Stark shift of benzyl fluoride at 8 kV/cm

Treat benzyl fluoride (SMILES FCc1ccccc1), with the dihedral C–C–C–F near 0°, as a rigid rotor with principal axes a, b and c, ignoring nuclear spin and any torsion or inversion (whose tunnelling can average away a component of a real dipole). Its calculated dipole (B3LYP/def2-SVPD) is 1.04 D along the a axis and 1.28 D along the b axis. With no angular momentum about the field, a state is a function of the field's direction n = (x, y, z) in the frame (a, b, c). In GHz, with its rounded rotational constants, a coupling of 0.5034 per D·kV/cm and L = −i n×∇ on the unit sphere,

H = 4.92 L_x² + 1.45 L_y² + 1.13 L_z² − 4.19x − 5.15y.

Bound its lowest eigenvalue E, and how well 8 kV/cm orients the dipole. All claims are about this model, not about experiment.

Bounds, including derived ones and any figure marked "at least", are rounded outwards (lower ones down, upper ones up), and the field term's minimum is rounded down. Gaps and percentages come from the printed bounds.

The field term alone gives E ≥ −6.63918. To use the kinetic energy, take Barta's bound E ≥ min Hψ/ψ with ψ = exp(k·n). The linear part of this local energy is (2.58k_x − 4.19)x + (6.05k_y − 5.15)y, when k_z = 0, and the rest is −4.92(n×k)_x² − 1.45(n×k)_y² − 1.13(n×k)_z². Cancelling the linear part, with k ≈ (1.62, 0.851, 0), proves E ≥ −7.39, worse than before. The better choice k = (0.7, 0.54, 0) has

Hψ/ψ ≈ −2.384x − 1.883y − 0.3295x² + 0.8543xy − 0.5537y² − 2.1452z².

Add 2.146(x² + y² + z² − 1), which is zero, and complete the squares:

1.816(x + 0.2351y − 0.6562)² + 1.492(y − 0.4432)² + 0.000828z² − 3.2213.

Done in exact fractions, this gives E ≥ −3.222.

From above, k = (1, 0.7, 0) has |⟨n⟩| = coth 2|k| − 1/(2|k|) = 0.605654, with |k| = 1.22066, and energy (0.605654/1.22066)(1.29·1² + 3.025·0.7² − 4.19·1 − 5.15·0.7). Hence E ≤ −2.492.

For a convergent ladder, keep the spherical harmonics up to J, and within the rest replace the field term by its minimum, about −6.63918. That lowers H and leaves only shell J + 1 coupled; higher shells lie above 1.13(J + 2)(J + 3) − 6.63918. At J = 0 the coupled levels solve E = −4.19²/[3(−4.059 − E)] − 5.15²/[3(−0.589 − E)], the rest of shell 1 lies at −0.269, and the bound is the least of all these.

J | lower | Ritz (upper) | gap/|E| | time
0 | −5.6 | 0 | 222% | 5 ms
1 | −2.80 | −2.26 | 21% | 6 ms
2 | −2.526 | −2.512 | 0.56% | 5 ms
3 | −2.52187 | −2.52169 | 0.0071% | 7 ms
4 | −2.5218326 | −2.5218314 | 4.8×10⁻⁵% | 6 ms
5 | −2.5218325 | −2.5218324 | 4.0×10⁻⁶% | 10 ms

So the exponentials miss E by 28% from below and 1.2% from above, and the ladder passes them at J = 1 and J = 2. Second-order perturbation theory, −(4.19²/2.58 + 5.15²/6.05)/3 = −3.73, is too low by at least 1.2. Harmonic libration about the field, with quanta 3.874 and 6.854, gives half their sum less 6.63918, or −1.275, too high by at least 1.2. Taken alone, the dipole along a gives [−1.5983, −1.5982] and the dipole along b gives [−1.2838, −1.2837]; their sum is too low by at least 0.36.

E is concave in the field, and its slope against the relative field is −√(4.19² + 5.15²)⟨cos⟩, for the angle between dipole and field. At 7.92 and 8.08 kV/cm it is at least −2.48289 and −2.56092, against at most −2.52183 midway. So (−2.48289 + 2.52183)/0.01 ≤ √(4.19² + 5.15²)⟨cos⟩ ≤ (−2.52183 + 2.56092)/0.01, and for benzyl fluoride ⟨cos⟩ lies in [0.5865, 0.5888]. The last Ritz state has ⟨n⟩ = (0.508, 0.344, 0), uncertified, for a dipole along (0.631, 0.776, 0). The next eigenvalue of this H, 2.58 above E without a field, lies in [2.065074, 2.065075] by the last row's matrices, which is 4.58690 to 4.58691 above it.

Gaps and ratios use the printed bounds unless stated. Intermediate decimals and uncertified values are each rounded from full precision. The comparisons with E use the table's best bounds, which are tighter than the worked exponentials'.